Is there a gap in a four-state chain with the moves 01 ↔ 23 and 02 ↔ 20?

Each site of an infinite chain has the states |0⟩, |1⟩, |2⟩, |3⟩, and H = Σhᵢ, where hᵢ acts on 2 consecutive sites as P₁ + P₂ + P₃, with orthogonal projectors on
P₁: |01⟩ − 2|23⟩
P₂: |02⟩ − |20⟩
P₃: |31⟩
Bound Δ, the infimum of the positive spectrum over all finite defects and domain walls between zero-energy states.

All bounds are rounded outwards (lower ones down, upper ones up).

The moves conserve the counts N(1) + N(2) and N(1) + N(3). Up to period 3, the repeating patterns on which no term acts are 0, 1, 2, 3, 03, 12, 003, 033, 112, 122 and 132.

On 3 sites, h₁+h₂ splits the strings on which it acts into connected classes:
001 023 203: [[2,−4,0], [−4,13,−5], [0,−5,5]]/10, characteristic polynomial x(5x² − 10x + 3), eigenvalues 0, (5 − √10)/5, (5 + √10)/5
002 020 200 (and 1 more with this spectrum): [[1,−1,0], [−1,2,−1], [0,−1,1]]/2, eigenvalues 0, 1/2, 3/2
010 230 (and 6 more with this spectrum): [[1,−2], [−2,4]]/5, eigenvalues 0, 1
011 231: [[1,−2], [−2,9]]/5, characteristic polynomial 5x² − 10x + 1, eigenvalues (5 − 2√5)/5, (5 + 2√5)/5
021 201 223: [[5,−5,0], [−5,7,−4], [0,−4,8]]/10, characteristic polynomial x(10x² − 20x + 9), eigenvalues 0, (10 − √10)/10, (10 + √10)/10
031 (and 6 more with this spectrum): 1

Lower bounds. Let εₘ be the least nonzero level of m consecutive terms with open ends. Terms more than 1 apart commute, so their products are ≥ 0, and ‖h‖ ≤ 1. Squaring the block and adding its translates, as Knabe did, then gives Δ ≥ (mεₘ − 1)/(m − 1), which no length below makes positive. A semidefinite program also looks for a γ for which H² − γH splits into positive m-term pieces and positive distant products, so Δ ≥ γ.
m | largest matrix | εₘ ≥ | in the class of | unknowns in the program | γ | seconds
2 | 3 | 0.1055 | 011 | 3 | fails (≈ −0.15) | 0.01
3 | 6 | 0.0513 | 0211 | 29 | none | 0.06
4 | 10 | 0.0323 | 02211 | 202 | none | 0.2
5 | 20 | 0.0227 | 022211 | – | not run | 0.2

Upper bounds. H maps a finite defect in such patterns only to other shapes and positions of it, and any positive level among these is at least Δ (z is the Bloch phase per step, tried at ±1). A search of hundreds of defects for low levels gave these examples:
- …333 111… cannot move. On it H = 1.
- …111 0 111… and …111 23 111… form a closed class, which stays in place. On it 5H = [[1,−2], [−2,9]]. Here the lowest level is (5 − 2√5)/5 ≤ 0.1056.
- …000 2 000… only hops, in steps of 1. On it 2H = 2 − z − z⁻¹. Its rank is 0 at z = 1 but 1 at z = −1. So a band rises continuously from zero, as about 0.50 times the squared change in wave number.

Hence Δ = 0, and no block of any length could give a positive bound.